CO₃²⁹⁺ as a rectangle, lowest π state: a lower bound from the local energy, built term by term

An electron moves around these fixed nuclei, with positions (x, y, z) in bohr:
  1: charge 6 at (0.409, 0.292, 0)
  2: charge 8 at (0.409, −0.208, 0)
  3: charge 8 at (−0.291, 0.292, 0)
  4: charge 8 at (−0.291, −0.208, 0)
E is the lowest level that is odd in z. In atomic units, without the constant repulsion between the nuclei, H = −∇²/2 + V, where V is the sum over the nuclei of −(charge)/(distance from the nucleus). The lowest such state is χ = z times a positive function, as it has no nodes beyond those that its symmetry forces. Since ∇²χ = 0, ∇²(χf) = χΔf, where Δf = ∇²f + 2∇χ·∇f/χ.
A variational calculation with many Gaussians gives E ≈ −41.88 (computed). The task is to prove a lower bound without a basis set.

Terms that are alike share a coefficient, and are written as sums:
  Σ is over all the nuclei
  Σ_A is over nucleus 1
  Σ_B is over nucleus 2
  Σ_C is over nucleus 3
  Σ_D is over nucleus 4
  Σ_K is over the pair (1, 2), 0.50 apart
  Σ_L is over the pair (3, 4), 0.50 apart
  Σ_N is over the pair (2, 4), 0.70 apart
  Σ_O is over the pair (1, 4), 0.86 apart
  Σ_P is over the pair (2, 3), 0.86 apart
Inside a sum, a is the electron's distance from the first nucleus and b from the second. So |∇a| = 1 and Δa = 4/a, and c = ∇a·∇b is the cosine of the angle between the directions to the two nuclei. Also r² = x² + y² + z².

The local energy of φ = χ exp(−S) is
  W = Hφ/φ = V + ΔS/2 − |∇S|²/2.
For any state ψ of this symmetry, integration by parts gives ⟨ψ|H − W|ψ⟩ = ∫|∇ψ − ψ∇φ/φ|²/2 ≥ 0, so E ≥ inf W (Barta's inequality). Here S must be finite inside the region. It may have cusps, but no kink across a surface, which would add a delta function to W. W is concave in the coefficients of S, so optimizing them is a convex problem with one constraint for each configuration, and only a few constraints are active. Adding a multiple of f to S changes W at the rate Δf/2 − ∇S·∇f. It can raise the best bound by at most its coefficient times the sum of these rates, weighted by the active constraints' Lagrange multipliers. Limits are for ε → 0⁺. Where W diverges, the constraint is that its leading coefficient is not negative, and the rates are those of that coefficient. The rates use the printed coefficients. Multipliers and optimized values are only computed. The multipliers add up to 1, apart from those where W diverges, and negligible ones are left out. “Proved” means that W ≥ the bound was verified for all configurations by interval arithmetic on boxes, with 1/r as a coordinate far away, and with each pole bounded through its coefficient. Proved bounds are rounded down, and the gaps and their percentages come from the bounds and E as printed.

Start with S = α Σ_A(a) + β Σ_B(a) + γ Σ_C(a) + δ Σ_D(a), a product of orbitals on all the nuclei. W's poles at the nuclei must not be negative, so α ≥ 3, β ≥ 4, γ ≥ 4 and δ ≥ 4. But far away all the ∇a are parallel, so |∇S|² tends to at least 225, and the best bound is only −225/2. S needs each cusp only near its own nucleus.

Each new term comes from a scan of simple ones, with additive constants sized from the variational calculation. Every candidate in turn is added, with all the coefficients roughly optimized, and one is picked by how close its bound comes to the computed E, with a penalty for a long formula. The other candidates shown are sampled afterwards, favouring those that gain, but leaving out any that beat it or nearly tie. Pairs of the candidates shown are tried too, though some may be skipped. A pair is kept only if it looks clearly better than those tried that include the term picked and have no tiny coefficient. The search also tries dropping a term that it added earlier, or changing any additive constant in it. These tries are reported only when they are adopted.

Round 1. About 450 candidates are tried for a term ηf, including these:
  f = Σ_O((a − b)²), Δf = Σ_O(20 − 8a/b − 8b/a − 4c).
  f = Σ_P(ab/(a + b)), Δf = Σ_P(4a/(b(a + b)) + 4b/(a(a + b)) + 2c/(a + b) − 2a(3 + c)/(a + b)² − 2b(3 + c)/(a + b)² + 4ab(1 + c)/(a + b)³).
  f = ln(Σ(exp(−2a))), for which, with m for the sum, ∇m = Σ((−2 exp(−2a))∇a), Δm = Σ((4 − 8/a) exp(−2a)) and Δf = Δm/m − |∇m|²/m².
  f = Σ_L(1/(a + b)), Δf = Σ_L(−4/(a(a + b)²) − 4/(b(a + b)²) + 4(1 + c)/(a + b)³).
  f = Σ_L(ln(0.5 + (a − b)²)), Δf = Σ_L(8(a − b)/(a(0.5 + (a − b)²)) − 8(a − b)/(b(0.5 + (a − b)²)) + 4(1 − c)/(0.5 + (a − b)²) + 8(a − b)²(c − 1)/(0.5 + (a − b)²)²).
With all the coefficients optimized again:
  f | best η | bound
  Σ_O((a − b)²) | −2.9 | −48.9
  Σ_P(ab/(a + b)) | 9.3 | −47.3
  ln(Σ(exp(−2a))) | −3.6 | −42.9
  Σ_L(1/(a + b)) | −0.23 | −91.8
  Σ_L(ln(0.5 + (a − b)²)) | −1.5 | −75.2
Keep ln(Σ(exp(−2a))), so that S = α Σ_A(a) + β Σ_B(a) + γ Σ_C(a) + δ Σ_D(a) + η ln(Σ(exp(−2a))).
With η = −3.6, δ = 0.1, γ = 0.64, β = 0.6 and α = −0.9, E ≥ −43 is proved, which leaves a gap of 1.1 to the computed E.
At the optimum, the active constraints are:
  (1) (−0.12, 0.06, 0.34), 0.45 from nucleus 3: multiplier 0.76
  (2) (0.64, −0.18, 0), 0.23 from nucleus 2: multiplier 0.12
  (3) (−0.37, −0.32, 0), 0.14 from nucleus 4: multiplier 0.06
  (4) (−0.27, 0.54, 0), 0.25 from nucleus 3: multiplier 0.06

Round 2. About 410 candidates are tried for a term ζf, including these:
  f = Σ_P((a − b)²), Δf = Σ_P(20 − 8a/b − 8b/a − 4c).
  f = Σ_N(1/(a + b)), Δf = Σ_N(−4/(a(a + b)²) − 4/(b(a + b)²) + 4(1 + c)/(a + b)³).
  f = Σ_O(1/(a² + b²)), Δf = Σ_O(−20/(a² + b²)² + 8a²/(a² + b²)³ + 8b²/(a² + b²)³ + 16abc/(a² + b²)³).
  f = ln(Σ_A(exp(−8a)) + 10 Σ_B(exp(−8a)) + Σ_C(exp(−8a)) + Σ_D(exp(−8a))).
  f = √(0.5 + r²), Δf = 5/√(0.5 + r²) − r²/((0.5 + r²)√(0.5 + r²)).
  f = Σ_D(1/(0.2 + a²)), Δf = Σ_D(8a²/(0.2 + a²)³ − 10/(0.2 + a²)²).
  f = Σ_B(a²/(1 + a)), Δf = Σ_B(10/(1 + a) − 8a/(1 + a)² + 2a²/(1 + a)³).
With all the coefficients optimized again:
  f | rates at (1), (2), (3), (4) | weighted sum | best ζ | bound
  Σ_P((a − b)²) | 1.96, −10.4, 1.62, −7.06 | −0.085 | no gain (meaning under about 1% of what is left to gain)
  Σ_N(1/(a + b)) | 1.3, 4.5, −2.1, 3.2 | 1.6 | 0.089 | −42.85
  Σ_O(1/(a² + b²)) | 1.2, 9.4, 10, 8.9 | 3.2 | 0.024 | −42.89
  ln(Σ_A(exp(−8a)) + 10 Σ_B(exp(−8a)) + Σ_C(exp(−8a)) + Σ_D(exp(−8a))) | 14, −15, −55, −6.5 | 5.2 | 0.023 | −42.87
  √(0.5 + r²) | 0.80, −2.4, −1.1, −1.9 | 0.14 | 2.3 | −42.71
  Σ_D(1/(0.2 + a²)) | 4.3, 9.6, −58, 14 | 1.8 | no gain
  Σ_B(a²/(1 + a)) | 0.35, 1.2, −1.4, −2.8 | 0.16 | 0.81 | −42.89
Keep √(0.5 + r²), so that S = α Σ_A(a) + β Σ_B(a) + γ Σ_C(a) + δ Σ_D(a) + η ln(Σ(exp(−2a))) + ζ√(0.5 + r²).
With ζ = 2, η = −4.2, δ = −0.6, γ = −0.15, β = −0.17 and α = −1.18, E ≥ −42.73 is proved, which leaves a gap of 0.85.
At the optimum, the active constraints are:
  (1) (−0.14, −0.02, 0.24), 0.34 from nucleus 4: multiplier 0.61
  (2) (0.71, −0.21, 0), 0.30 from nucleus 2: multiplier 0.21
  (3) (−0.31, 0.6, 0.14), 0.34 from nucleus 3: multiplier 0.18

Round 3. About 410 candidates are tried for a term κf, including these:
  f = ln(5 Σ_A(exp(−3a)) + Σ_B(exp(−3a)) + Σ_C(exp(−3a)) + Σ_D(exp(−3a))).
  f = Σ_L(1/(0.5 + ab)), Δf = Σ_L(−4a/(b(0.5 + ab)²) − 4b/(a(0.5 + ab)²) − 2c/(0.5 + ab)² + 2a²/(0.5 + ab)³ + 2b²/(0.5 + ab)³ + 4abc/(0.5 + ab)³).
  f = Σ_L(1/(0.2 + ab)), Δf = Σ_L(−4a/(b(0.2 + ab)²) − 4b/(a(0.2 + ab)²) − 2c/(0.2 + ab)² + 2a²/(0.2 + ab)³ + 2b²/(0.2 + ab)³ + 4abc/(0.2 + ab)³).
  f = Σ_K(ln(a + b)), Δf = Σ_K(4/(a(a + b)) + 4/(b(a + b)) − 2(1 + c)/(a + b)²).
With all the coefficients optimized again:
  f | rates at (1), (2), (3) | weighted sum | best κ | bound
  ln(5 Σ_A(exp(−3a)) + Σ_B(exp(−3a)) + Σ_C(exp(−3a)) + Σ_D(exp(−3a))) | −3.0, 5.6, 7.4 | 0.68 | 0.53 | −42.37
  Σ_L(1/(0.5 + ab)) | −4.0, 4.8, 5.3 | −0.48 | −0.11 | −42.68
  Σ_L(1/(0.2 + ab)) | −10.3, 7.61, 18.8 | −1.3 | −0.021 | −42.69
  Σ_K(ln(a + b)) | 1.3, −4.3, −4.1 | −0.85 | −0.092 | −42.64
Keep ln(5 Σ_A(exp(−3a)) + Σ_B(exp(−3a)) + Σ_C(exp(−3a)) + Σ_D(exp(−3a))), so that S = α Σ_A(a) + β Σ_B(a) + γ Σ_C(a) + δ Σ_D(a) + η ln(Σ(exp(−2a))) + ζ√(0.5 + r²) + κ ln(5 Σ_A(exp(−3a)) + Σ_B(exp(−3a)) + Σ_C(exp(−3a)) + Σ_D(exp(−3a))).
With κ = 0.53, ζ = 2.6, η = −5.23, δ = −0.75, γ = −0.82, β = −0.92 and α = −0.495, E ≥ −42.38 is proved, which leaves a gap of 0.50.
At the optimum, the active constraints are:
  (1) (−0.046, 0.075, 0.159), 0.36 from nucleus 3: multiplier 0.33
  (2) (0.48, −0.08, 0.4), 0.43 from nucleus 2: multiplier 0.25
  (3) (−0.47, −0.37, 0), 0.24 from nucleus 4: multiplier 0.15
  (4) (−0.11, 0.12, 0.33), 0.41 from nucleus 3: multiplier 0.14
  (5) (0.62, −0.24, 0.25), 0.33 from nucleus 2: multiplier 0.07
  (6) (−0.43, 0.46, 0.18), 0.28 from nucleus 3: multiplier 0.06

Round 4. About 400 candidates are tried for a term νf, including these:
  f = Σ_P(ab/(a + b)).
  f = Σ_O((a − b)²).
  f = Σ_K((a − b)³), Δf = Σ_K(−12a²/b + 48a + 12b²/a − 48b − 12ac + 12bc).
  f = ln(Σ_A(exp(−2a)) + Σ_B(exp(−2a)) + Σ_C(exp(−2a)) + 0.03 Σ_D(exp(−2a))).
  f = Σ_O((a − b)⁴), Δf = Σ_O(16(a − b)³/a − 16(a − b)³/b + 24(1 − c)(a − b)²).
  f = Σ_K(1/(a + b)), Δf = Σ_K(−4/(a(a + b)²) − 4/(b(a + b)²) + 4(1 + c)/(a + b)³).
One more from the sample is left out, because its weighted sum of rates is unreliable.
With all the coefficients optimized again:
  f | rates at (1), (2), (3), (4), (5), (6) | weighted sum | best ν | bound
  Σ_P(ab/(a + b)) | 1.1, −1.0, −2.0, −0.046, −0.92, −0.50 | −0.29 | −0.60 | −42.27
  Σ_O((a − b)²) | 3.56, 0.132, −11.0, 2.43, −0.177, 1.29 | −0.037 | no gain
  Σ_K((a − b)³) | −0.075, 0.36, −0.075, −0.090, 0.32, 0.091 | 0.069 | no gain
  ln(Σ_A(exp(−2a)) + Σ_B(exp(−2a)) + Σ_C(exp(−2a)) + 0.03 Σ_D(exp(−2a))) | −5.9, 3.4, 8.0, −0.52, 3.7, 2.8 | 0.46 | 0.27 | −42.32
  Σ_O((a − b)⁴) | 0.31, 0.59, −16, 0.27, 0.41, 0.20 | −2.1 | −0.034 | −42.33
  Σ_K(1/(a + b)) | −3.4, 5.4, 2.8, 0.97, 6.8, 2.6 | 1.4 | 0.010 | −42.36
Keep Σ_P(ab/(a + b)), so that S = α Σ_A(a) + β Σ_B(a) + γ Σ_C(a) + δ Σ_D(a) + η ln(Σ(exp(−2a))) + ζ√(0.5 + r²) + κ ln(5 Σ_A(exp(−3a)) + Σ_B(exp(−3a)) + Σ_C(exp(−3a)) + Σ_D(exp(−3a))) + ν Σ_P(ab/(a + b)).
With ν = −0.6, κ = 0.5, ζ = 2.7, η = −5.36, δ = −1.03, γ = −0.59, β = −0.66 and α = −0.83, E ≥ −42.29 is proved, which leaves a gap of 0.41.
At the optimum, the active constraints are:
  (1) (0.42, −0.03, 0.4), 0.44 from nucleus 2: multiplier 0.566
  (2) (−0.17, 0.04, 0.2), 0.34 from nuclei 3 and 4: multiplier 0.32
  (3) (−0.39, −0.25, 0.16), 0.19 from nucleus 4: multiplier 0.07
  (4) (−0.17, 0.18, 0.42), 0.45 from nucleus 3: multiplier 0.04
  (5) (−0.38, 0.33, 0), 0.097 from nucleus 3: multiplier 0.004
  (6) (ε − 0.291, 0.292, 0), on nucleus 3: εW → 2γ − 2.23η − 3.14κ + 2ν − 8 (to three digits), multiplier 0.08

Round 5. About 400 candidates are tried for a term τf, including these:
  f = (x³ − 3xy²)/(0.5 + r²)², Δf = −44x³/(0.5 + r²)³ + 132xy²/(0.5 + r²)³ + 24r²x³/(0.5 + r²)⁴ − 72r²xy²/(0.5 + r²)⁴.
  f = y²/(0.2 + r²), Δf = 2/(0.2 + r²) − 18y²/(0.2 + r²)² + 8r²y²/(0.2 + r²)³.
  f = Σ_A(1/(0.05 + a²)), Δf = Σ_A(8a²/(0.05 + a²)³ − 10/(0.05 + a²)²).
  f = Σ_P(1/(0.5 + ab)), Δf = Σ_P(−4a/(b(0.5 + ab)²) − 4b/(a(0.5 + ab)²) − 2c/(0.5 + ab)² + 2a²/(0.5 + ab)³ + 2b²/(0.5 + ab)³ + 4abc/(0.5 + ab)³).
  f = Σ_P(1/(0.05 + ab)), Δf = Σ_P(−4a/(b(0.05 + ab)²) − 4b/(a(0.05 + ab)²) − 2c/(0.05 + ab)² + 2a²/(0.05 + ab)³ + 2b²/(0.05 + ab)³ + 4abc/(0.05 + ab)³).
With all the coefficients optimized again:
  f | rates at (1), (2), (3), (4), (5), (6) | weighted sum | best τ | bound
  (x³ − 3xy²)/(0.5 + r²)² | −2.4, 0.41, −1.5, −0.68, −4.9, 0 | −1.4 | −0.037 | −42.24
  y²/(0.2 + r²) | 1.9, 3.5, −1.4, 0.93, −3.5, 0 | 2.1 | 0.042 | −42.21
  Σ_A(1/(0.05 + a²)) | 30, 0.83, 9.6, 12, 17, 0 | 18 | 0.0022 | −42.24
  Σ_P(1/(0.5 + ab)) | 3.3, −4.2, 3.6, 2.7, −35, −6.9 | 0.19 | no gain
  Σ_P(1/(0.05 + ab)) | 21, −18, 17, 19, −310, −690 | −48 | no gain
Keep y²/(0.2 + r²), so that S = α Σ_A(a) + β Σ_B(a) + γ Σ_C(a) + δ Σ_D(a) + η ln(Σ(exp(−2a))) + ζ√(0.5 + r²) + κ ln(5 Σ_A(exp(−3a)) + Σ_B(exp(−3a)) + Σ_C(exp(−3a)) + Σ_D(exp(−3a))) + ν Σ_P(ab/(a + b)) + τy²/(0.2 + r²).
With τ = 0.04, ν = −0.7, κ = 0.54, ζ = 2.7, η = −5.53, δ = −1.11, γ = −0.619, β = −0.76 and α = −0.81, E ≥ −42.23 is proved, which leaves a gap of 0.35.
At the optimum, the active constraints are:
  (1) (−0.1, 0.26, 0.43), 0.47 from nucleus 3: multiplier 0.48
  (2) (0.38, −0.03, 0.31), 0.36 from nucleus 2: multiplier 0.22
  (3) (−0.13, 0.04, 0), 0.30 from nuclei 3 and 4: multiplier 0.16
  (4) (−0.35, −0.4, 0.1), 0.22 from nucleus 4: multiplier 0.14
  (5) (0.409 + ε, −0.208, 0), on nucleus 2: εW → 2β − 2.23η − 2.59κ + 2ν − 8 (to three digits), multiplier 0.12

Round 6. About 400 candidates are tried for a term ξf, including these:
  f = Σ_O(1/(a + b)), Δf = Σ_O(−4/(a(a + b)²) − 4/(b(a + b)²) + 4(1 + c)/(a + b)³).
  f = Σ_A(√(0.05 + a²)), Δf = Σ_A(5/√(0.05 + a²) − a²/((0.05 + a²)√(0.05 + a²))).
  f = ln(0.03 Σ_A(exp(−4a)) + Σ_B(exp(−4a)) + Σ_C(exp(−4a)) + Σ_D(exp(−4a))).
  f = Σ_A(1/(0.05 + a²)).
  f = Σ_O((a − b)³), Δf = Σ_O(−12a²/b + 48a + 12b²/a − 48b − 12ac + 12bc).
  f = ln(0.2 Σ_A(exp(−3a)) + Σ_B(exp(−3a)) + Σ_C(exp(−3a)) + Σ_D(exp(−3a))).
  f = ln(0.03 Σ_A(exp(−3a)) + Σ_B(exp(−3a)) + Σ_C(exp(−3a)) + Σ_D(exp(−3a))).
With all the coefficients optimized again:
  f | rates at (1), (2), (3), (4), (5) | weighted sum | best ξ | bound
  Σ_O(1/(a + b)) | 2.52, 1.31, −12.5, 3.25, 0 | −0.047 | no gain
  Σ_A(√(0.05 + a²)) | −0.51, 1.2, 3.9, −4.2, 0 | 0.055 | 0.23 | −42.20
  ln(0.03 Σ_A(exp(−4a)) + Σ_B(exp(−4a)) + Σ_C(exp(−4a)) + Σ_D(exp(−4a))) | 7.2, −0.47, −17, −3.7, −7.3 | −0.76 | −0.12 | −42.16
  Σ_A(1/(0.05 + a²)) | 14, 18, −14, 9.5, 0 | 9.8 | 0.0013 | −42.20
  Σ_O((a − b)³) | 0.017, −1.0, 2.7, −12, 0 | −1.5 | −0.11 | −42.14
  ln(0.2 Σ_A(exp(−3a)) + Σ_B(exp(−3a)) + Σ_C(exp(−3a)) + Σ_D(exp(−3a))) | 5.37, 0.245, −13.5, −1.11, −4.83 | −0.26 | −0.46 | −42.14
  ln(0.03 Σ_A(exp(−3a)) + Σ_B(exp(−3a)) + Σ_C(exp(−3a)) + Σ_D(exp(−3a))) | 5.34, 0.176, −13.7, −1.28, −4.98 | −0.37 | −0.35 | −42.13
Keep ln(0.03 Σ_A(exp(−3a)) + Σ_B(exp(−3a)) + Σ_C(exp(−3a)) + Σ_D(exp(−3a))), so that S = α Σ_A(a) + β Σ_B(a) + γ Σ_C(a) + δ Σ_D(a) + η ln(Σ(exp(−2a))) + ζ√(0.5 + r²) + κ ln(5 Σ_A(exp(−3a)) + Σ_B(exp(−3a)) + Σ_C(exp(−3a)) + Σ_D(exp(−3a))) + ν Σ_P(ab/(a + b)) + τy²/(0.2 + r²) + ξ ln(0.03 Σ_A(exp(−3a)) + Σ_B(exp(−3a)) + Σ_C(exp(−3a)) + Σ_D(exp(−3a))).
With ξ = −0.34, τ = 0.07, ν = −0.8, κ = 0.23, ζ = 2.6, η = −4.26, δ = −0.93, γ = −0.324, β = −0.498 and α = −0.84, E ≥ −42.15 is proved, which leaves a gap of 0.27.

In all, S = −0.84 Σ_A(a) − 0.498 Σ_B(a) − 0.324 Σ_C(a) − 0.93 Σ_D(a) − 4.26 ln(Σ(exp(−2a))) + 2.6√(0.5 + r²) + 0.23 ln(5 Σ_A(exp(−3a)) + Σ_B(exp(−3a)) + Σ_C(exp(−3a)) + Σ_D(exp(−3a))) − 0.8 Σ_P(ab/(a + b)) + 0.07y²/(0.2 + r²) − 0.34 ln(0.03 Σ_A(exp(−3a)) + Σ_B(exp(−3a)) + Σ_C(exp(−3a)) + Σ_D(exp(−3a)))
gives E ≥ −42.15. The gap is 0.64% of the binding energy, −E.